An atom without the Pauli principle: 5 bosons around a charge 5

In atomic units and in the continuum, five bosons of unit mass around a fixed charge 5 have H = Σ (pᵢ²/2 − 5/rᵢ) + Σ 1/rᵢⱼ, with ten pairs. Bound the lowest energy E.

Final and intermediate bounds are rounded outwards (lower ones down, upper ones up), with their coefficients rounded in the safe direction. Gaps and percentages come from the printed numbers.

1. No repulsion. All 5 can be in 1s, so E ≥ −5·5²/2 = −62.5.

2. Pair projections. Let Pᵢ project particle i on e^(−5r), outside which its energy is at least −25/8. Two particles in e^(−5r) have ⟨r₁₂⟩ = 7/16, so by Cauchy–Schwarz 1/rᵢⱼ ≥ (16/7)PᵢPⱼ. With n = Σ Pᵢ,
H ≥ −125/8 − 75n/8 + (8/7)n(n − 1).
Raising n lowers this while n < 525/128, so the worst n is 5: E ≥ −125/8 − 375/8 + 160/7 = −555/14 ≥ −39.65.

3. Onsager's inequality with a fitted potential. The kernel (1 − e^(−μr))/r < 1/r is positive definite, and completing its square about a potential u(r)/r with u(0) = 0 gives Σ 1/rᵢⱼ ≥ Σ u(rᵢ)/rᵢ − ½∫(u′² + u″²/μ²)dr − 5μ/2. Choose a positive orbital φ with the cusp 5, and read off the Φ = u/r that makes it the ground state of p²/2 − 5/r + Φ. The rows are at and near φ's optimized power.
For φ = y·e^(−3.6r) with y = 1/(1 + 1.4r), the level is −6.48 and Φ = 7y + 1.96y². Then u′ = 5.04y² + 3.92y³, u″ = −1.4(10.08y³ + 11.76y⁴) and dr = −dy/(1.4y²), so
∫u′² = (5.04²/3 + 5.04·1.96 + 0.8·1.96²)/1.4 ≤ 15.30, ∫u″² = 1.4·(0.8·5.04² + 4·5.04·1.96 + 36·1.96²/7) ≤ 111.5,
and μ = 3.5 gives E ≥ −5·6.48 − 15.30/2 − 111.5/(2·3.5²) − 8.75 ≥ −53.36.
For φ = y²·e^(−3r) with y = 1/(1 + r), the level is −4.5 and Φ = 8y + 3y². Then u′ = 5y² + 6y³, u″ = −(10y³ + 18y⁴) and dr = −dy/(y²), so
∫u′² = (5²/3 + 5·3 + 0.8·3²) ≤ 30.54, ∫u″² = (0.8·5² + 4·5·3 + 36·3²/7) ≤ 126.3,
and μ = 4 gives E ≥ −5·4.5 − 30.54/2 − 126.3/(2·4²) − 10 ≥ −51.72.
For φ = y⁴·e^(−1.8r) with y = 1/(1 + 0.8r), the level is −1.62 and Φ = 8.32y + 6.4y². Then u′ = 1.92y² + 12.8y³, u″ = −0.8(3.84y³ + 38.4y⁴) and dr = −dy/(0.8y²), so
∫u′² = (1.92²/3 + 1.92·6.4 + 0.8·6.4²)/0.8 ≤ 57.86, ∫u″² = 0.8·(0.8·1.92² + 4·1.92·6.4 + 36·6.4²/7) ≤ 210.3,
and μ = 4.4 gives E ≥ −5·1.62 − 57.86/2 − 210.3/(2·4.4²) − 11 ≥ −53.47.

4. A trial state. All 5 in e^(−ζr), where ⟨1/r₁₂⟩ = 5ζ/8, have ⟨H⟩ = 5ζ²/2 − 25ζ + 25ζ/4. At ζ = 15/4, E ≤ −5·(15/4)²/2 = −1125/32 ≤ −35.15.

Result: −39.65 ≤ E ≤ −35.15. Relative to the trial energy's rise above step 1, 27.35, the gaps are 16.5% (pair projections) and 60.6% (Onsager, fitted orbital). The best product state has −35.74 (uncertified), 3.91 above the lower bound and 0.59 below the upper. For the power 2, the terms in μ come to about 13.95, or 84.2% of that bound's gap of 16.57.

Second case. Five bosons of unit mass around a fixed charge 6 have H = Σ (pᵢ²/2 − 6/rᵢ) + Σ 1/rᵢⱼ, with ten pairs.

1. No repulsion. All 5 can be in 1s, so E ≥ −5·6²/2 = −90.

2. Pair projections. Let Pᵢ project particle i on e^(−6r), outside which its energy is at least −9/2. Two particles in e^(−6r) have ⟨r₁₂⟩ = 35/96, so by Cauchy–Schwarz 1/rᵢⱼ ≥ (96/35)PᵢPⱼ. With n = Σ Pᵢ,
H ≥ −45/2 − 27n/2 + (48/35)n(n − 1).
Raising n lowers this while n < 315/64, so the worst n is 5: E ≥ −45/2 − 135/2 + 192/7 = −438/7 ≥ −62.58.

3. Onsager's inequality with a fitted potential. The kernel (1 − e^(−μr))/r < 1/r is positive definite, and completing its square about a potential u(r)/r with u(0) = 0 gives Σ 1/rᵢⱼ ≥ Σ u(rᵢ)/rᵢ − ½∫(u′² + u″²/μ²)dr − 5μ/2.
For φ = y^0.8·e^(−4.64r) with y = 1/(1 + 1.7r), the level is −10.7648 and Φ = 8.6224y + 2.0808y². Then u′ = 6.5416y² + 4.1616y³, u″ = −1.7(13.0832y³ + 12.4848y⁴) and dr = −dy/(1.7y²), so
∫u′² = (6.5416²/3 + 6.5416·2.0808 + 0.8·2.0808²)/1.7 ≤ 18.44, ∫u″² = 1.7·(0.8·6.5416² + 4·6.5416·2.0808 + 36·2.0808²/7) ≤ 188.7,
and μ = 4 gives E ≥ −5·10.7648 − 18.44/2 − 188.7/(2·4²) − 10 ≥ −78.95.
For φ = y^1.5·e^(−4.05r) with y = 1/(1 + 1.3r), the level is −8.20125 and Φ = 10.4325y + 3.16875y². Then u′ = 7.26375y² + 6.3375y³, u″ = −1.3(14.5275y³ + 19.0125y⁴) and dr = −dy/(1.3y²), so
∫u′² = (7.26375²/3 + 7.26375·3.16875 + 0.8·3.16875²)/1.3 ≤ 37.42, ∫u″² = 1.3·(0.8·7.26375² + 4·7.26375·3.16875 + 36·3.16875²/7) ≤ 241.7,
and μ = 4.6 gives E ≥ −5·8.20125 − 37.42/2 − 241.7/(2·4.6²) − 11.5 ≥ −76.93.
For φ = y³·e^(−3.3r) with y = 1/(1 + 0.9r), the level is −5.445 and Φ = 11.34y + 4.86y². Then u′ = 6.48y² + 9.72y³, u″ = −0.9(12.96y³ + 29.16y⁴) and dr = −dy/(0.9y²), so
∫u′² = (6.48²/3 + 6.48·4.86 + 0.8·4.86²)/0.9 ≤ 71.54, ∫u″² = 0.9·(0.8·6.48² + 4·6.48·4.86 + 36·4.86²/7) ≤ 253.0,
and μ = 5 gives E ≥ −5·5.445 − 71.54/2 − 253.0/(2·5²) − 12.5 ≥ −80.56.

4. A trial state. All 5 in e^(−ζr), where ⟨1/r₁₂⟩ = 5ζ/8, have ⟨H⟩ = 5ζ²/2 − 30ζ + 25ζ/4. At ζ = 19/4, E ≤ −5·(19/4)²/2 = −1805/32 ≤ −56.40.

Result: −62.58 ≤ E ≤ −56.40. Relative to the trial energy's rise above step 1, 33.6, the gaps are 18.4% (pair projections) and 61.1% (Onsager, fitted orbital). The best product state has −56.98 (uncertified). For the power 1.5, the terms in μ come to about 17.21, or 83.8% of that bound's gap of 20.53.

Third case. Five bosons of unit mass around a fixed charge 7 have H = Σ (pᵢ²/2 − 7/rᵢ) + Σ 1/rᵢⱼ, with ten pairs.

1. No repulsion. All 5 can be in 1s, so E ≥ −5·7²/2 = −122.5.

2. Pair projections. Let Pᵢ project particle i on e^(−7r), outside which its energy is at least −49/8. Two particles in e^(−7r) have ⟨r₁₂⟩ = 5/16, so by Cauchy–Schwarz 1/rᵢⱼ ≥ 3.2PᵢPⱼ. With n = Σ Pᵢ,
H ≥ −245/8 − 147n/8 + 1.6n(n − 1).
Raising n lowers this while n < 735/128, so the worst n is 5: E ≥ −245/8 − 735/8 + 32 = −90.5.

3. Hulthén screening. With v = δ/(e^(δr) − 1), 5 bosons in the potential −7v have at least S = −(5/2)(7 − δ/2)² = −245/2 + 35δ/2 − 5δ²/8. A cloud with potential Q(1/r − v) turns p²/2 − 7/r into Q/7 of the screened operator plus 1 − Q/7 of the bare one, and each is filled separately. The kernel w = 1/r − v has a positive Fourier transform (Mathieu's inequality), and w(0) = δ/2. So the w-energy of 5 unit charges and a central −Q, self-energies included, isn't negative: Σ 1/rᵢⱼ ≥ QΣ w(rᵢ) − (5 + Q²)δ/4. The rows show the best Q from a scan of integers, and a few others.
Q = 2: E ≥ (2/7)S − (5/7)·122.5 − (5/4 + 4/4)δ ≥ −122.5 + 2.75δ − 0.1786δ², at least −111.92 for δ = 7.7.
Q = 4: E ≥ (4/7)S − (3/7)·122.5 − (5/4 + 16/4)δ ≥ −122.5 + 4.75δ − 0.3572δ², at least −106.71 for δ = 6.6.
Q = 5: E ≥ (5/7)S − (2/7)·122.5 − (5/4 + 25/4)δ ≥ −122.5 + 5δ − 0.4465δ², at least −108.51 for δ = 5.6.

4. Onsager's inequality with a fitted potential. The kernel (1 − e^(−μr))/r < 1/r is positive definite, and completing its square about a potential u(r)/r with u(0) = 0 gives Σ 1/rᵢⱼ ≥ Σ u(rᵢ)/rᵢ − ½∫(u′² + u″²/μ²)dr − 5μ/2.
For φ = y^0.6·e^(−5.8r) with y = 1/(1 + 2r), the level is −16.82 and Φ = 9.36y + 1.92y². Then u′ = 7.44y² + 3.84y³, u″ = −2(14.88y³ + 11.52y⁴) and dr = −dy/(2y²), so
∫u′² = (7.44²/3 + 7.44·1.92 + 0.8·1.92²)/2 ≤ 17.85, ∫u″² = 2·(0.8·7.44² + 4·7.44·1.92 + 36·1.92²/7) ≤ 240.8,
and μ = 4.6 gives E ≥ −5·16.82 − 17.85/2 − 240.8/(2·4.6²) − 11.5 ≥ −110.22.
For φ = y^1.2·e^(−5.08r) with y = 1/(1 + 1.6r), the level is −12.9032 and Φ = 12.8256y + 3.3792y². Then u′ = 9.4464y² + 6.7584y³, u″ = −1.6(18.8928y³ + 20.2752y⁴) and dr = −dy/(1.6y²), so
∫u′² = (9.4464²/3 + 9.4464·3.3792 + 0.8·3.3792²)/1.6 ≤ 44.26, ∫u″² = 1.6·(0.8·9.4464² + 4·9.4464·3.3792 + 36·3.3792²/7) ≤ 412.5,
and μ = 5.5 gives E ≥ −5·12.9032 − 44.26/2 − 412.5/(2·5.5²) − 13.75 ≥ −107.22.
For φ = y²·e^(−4.8r) with y = 1/(1 + 1.1r), the level is −11.52 and Φ = 12.98y + 3.63y². Then u′ = 9.35y² + 7.26y³, u″ = −1.1(18.7y³ + 21.78y⁴) and dr = −dy/(1.1y²), so
∫u′² = (9.35²/3 + 9.35·3.63 + 0.8·3.63²)/1.1 ≤ 66.93, ∫u″² = 1.1·(0.8·9.35² + 4·9.35·3.63 + 36·3.63²/7) ≤ 300.9,
and μ = 5 gives E ≥ −5·11.52 − 66.93/2 − 300.9/(2·5²) − 12.5 ≥ −109.59.

5. A trial state. All 5 in e^(−ζr), where ⟨1/r₁₂⟩ = 5ζ/8, have ⟨H⟩ = 5ζ²/2 − 35ζ + 25ζ/4. At ζ = 23/4, E ≤ −5·(23/4)²/2 = −2645/32 ≤ −82.65.

Result: −90.5 ≤ E ≤ −82.65. Relative to the trial energy's rise above step 1, 39.85, the gaps are 19.7% (pair projections), 60.4% (Onsager, Hulthén cloud) and 61.7% (Onsager, fitted orbital). The best product state has −83.22 (uncertified). For the power 1.2, the terms in μ come to about 20.57, or 83.7% of that bound's gap of 24.57.